An off-centre donor in a parabolic wire

The confinement has ω_x = 1 and ω_y = 1. In effective atomic units and without spin, H = ½p² + ½(x − 0.5)² + ½y² − 1/r. Enclose E, the lowest level with odd parity under y → −y and odd parity under z → −z, in the 3D continuum.

Bounds, including intermediate ones, are rounded outwards (lower ones down, upper ones up). Gaps and percentages come from the printed numbers.

Expanded, H = H₀ − 1/r with H₀ = ½p² + ½ρ² − ½x + 0.125, where ρ² = x² + y². Its normal modes have Ω = 1 along x; Ω = 1 along y, with one quantum of 1 for the odd parity, and motion along z is free. So its spectrum in the sector starts at E₀ = 2.

Dropping the harmonic terms leaves the Coulomb level n = 3, so E ≥ −1/18. Giving 0.11p² to the attraction puts its level n = 3 at −(1/18)/0.22. Then H₀ − 0.11p² starts at 2·√0.78 ≥ 1.7663. Together, E ≥ 1.5137. From above, the trial function r² e^(−λr) with nℓ, abs(m) = 3d, 1 has ⟨H⟩ = 0.5λ² − (1/3)λ + 0.125 + 4/λ², and λ = 1.8 gives E ≤ 2.3796.

To prove E ≥ ε, show that H − ε has no negative eigenvalue. For a share t of the kinetic energy, write H − ε = [t(p² + λ²)/2 − 1/r] + W. The bracket is diagonal in the Sturmians, which are Coulomb functions with the common exponent λ and ⟨1/r⟩ = 1. Its entries are tλn − 1, with n = radial nodes + ℓ + 1, so only the first few are negative. If W ≥ 0, then W ≥ WP(PWP)⁻¹PW for any projector P (Aronszajn), and with P on a few Sturmians that leaves a finite matrix. For one function φ, with w = ⟨s, Wφ⟩ on each Sturmian s, the determinant changes sign, so that one negative eigenvalue is lifted, if ⟨φ, Wφ⟩ + Σw²/(tλn − 1) < 0. Sturmians left out of a table have w = 0.

Take t = 0.14, λ = 2 and ε = 1.57. Then H₀ − 0.07p² starts at 2·√0.86 ≥ 1.8547. That is at least ε + tλ²/2 = 1.85, so W ≥ 0. For the single Sturmian φ with nℓ, abs(m) = 3d, 1,
  Wφ = [5.16/r − 3.445 + ½ρ² − ½x]φ.
The table has each operator's element between s and φ at λ = 1. By scaling, w is their sum with the weights −3.445/2 = −1.7225, 0.5/2³ = 0.0625 and −0.5/2² = −0.125, plus 5.16 for s = φ.
s (nℓ, abs(m)) | overlap | ρ² | x | w | tλn − 1 | w²/(tλn − 1)
3d, 1 | 3 | 24 | 0 | 1.493 | −0.16 | −13.93
4d, 1 | −√6/2 | −12√6 | 0 | 0.2725 | 0.12 | 0.6188
4f, 2 | 0 | 0 | −2√6 | 0.6124 | 0.12 | 3.125
5d, 1 | 0 | 24√21/7 | 0 | 0.9820 | 0.4 | 2.411
5f, 2 | 0 | 0 | √3 | −0.2165 | 0.4 | 0.1172
5g, 1 | 0 | −30√14/7 | 0 | −1.002 | 0.4 | 2.510
6d, 1 | 0 | −6√14/7 | 0 | −0.2004 | 0.68 | 0.05906
6g, 1 | 0 | 6√35/7 | 0 | 0.3169 | 0.68 | 0.1477
The last column and ⟨φ, Wφ⟩ = 1.493 add up to −3.4 < 0. That lifts the bracket's only negative entry, so E ≥ 1.57.

Now P takes all Sturmians with n ≤ N. The upper bound is Rayleigh–Ritz's in the same shells, with its own λ, and both are checked in interval arithmetic.
N | functions | λ | t | lower | upper | gap/binding | seconds, given λ
3 | 1 | 2 | 0.14 | 1.57 | 2.38 | 3.4 | 0.04
4 | 3 | 2.5 | 0.096 | 1.59 | 2.18 | 2.5 | 0.01
5 | 7 | 2 | 0.12 | 1.63 | 1.97 | 1.4 | 0.02
7 | 22 | 2 | 0.104 | 1.682 | 1.844 | 0.68 | 0.05
9 | 50 | 2.5 | 0.068 | 1.713 | 1.799 | 0.36 | 0.05
12 | 125 | 2.5 | 0.062 | 1.737 | 1.775 | 0.16 | 0.1
16 | 308 | 2.5 | 0.059 | 1.7542 | 1.7647 | 0.044 | 0.4
19 | 525 | 3 | 0.043 | 1.7584 | 1.7625 | 0.017 | 1
The binding energy obeys 0.2375 ≤ E₀ − E ≤ 0.2416, and relative gaps use its lower end. The earlier lower bounds fall short of the best upper one by 765% (free atom), 105% (shared kinetic energy) and 81% (one-function projection).

Keeping only the lowest angular momenta, at N = 16 and the same λ, with t searched afresh:
max ℓ | its weight in ψ at N = 19 (uncertified) | lower | upper
2 | 0.4993 | 1.56 | 2.24
3 | 0.0501 | 1.61 | 2.11
4 | 0.2482 | 1.65 | 1.93
5 | 0.0297 | 1.667 | 1.89
6 | 0.0970 | 1.696 | 1.832

The best Ritz function's moments (uncertified), with the first trial's in brackets, are ⟨1/r⟩ ≈ 0.367 (0.600), ⟨x²⟩ ≈ 0.713 (0.617), ⟨y²⟩ ≈ 1.46 (1.85), ⟨z²⟩ ≈ 9.56 (1.85) and ⟨x⟩ ≈ 0.473 (0).

Other levels, bounded the same way:
sector | level | lower | upper | level − E ≥ | ≤
even in y, even in z | 1 | 0.04264 | 0.04265 | −1.71986 | −1.71575
even in y, odd in z | 1 | 0.7129 | 0.7154 | −1.0496 | −1.0430
odd in y, even in z | 1 | 1.42692 | 1.42699 | −0.33558 | −0.33141

Varying the offset, which leaves E₀ the same:
offset | binding at least | at most
0.05 | 0.2422 | 0.2514
0.3 | 0.2397 | 0.2492
0.5 | 0.2375 | 0.2416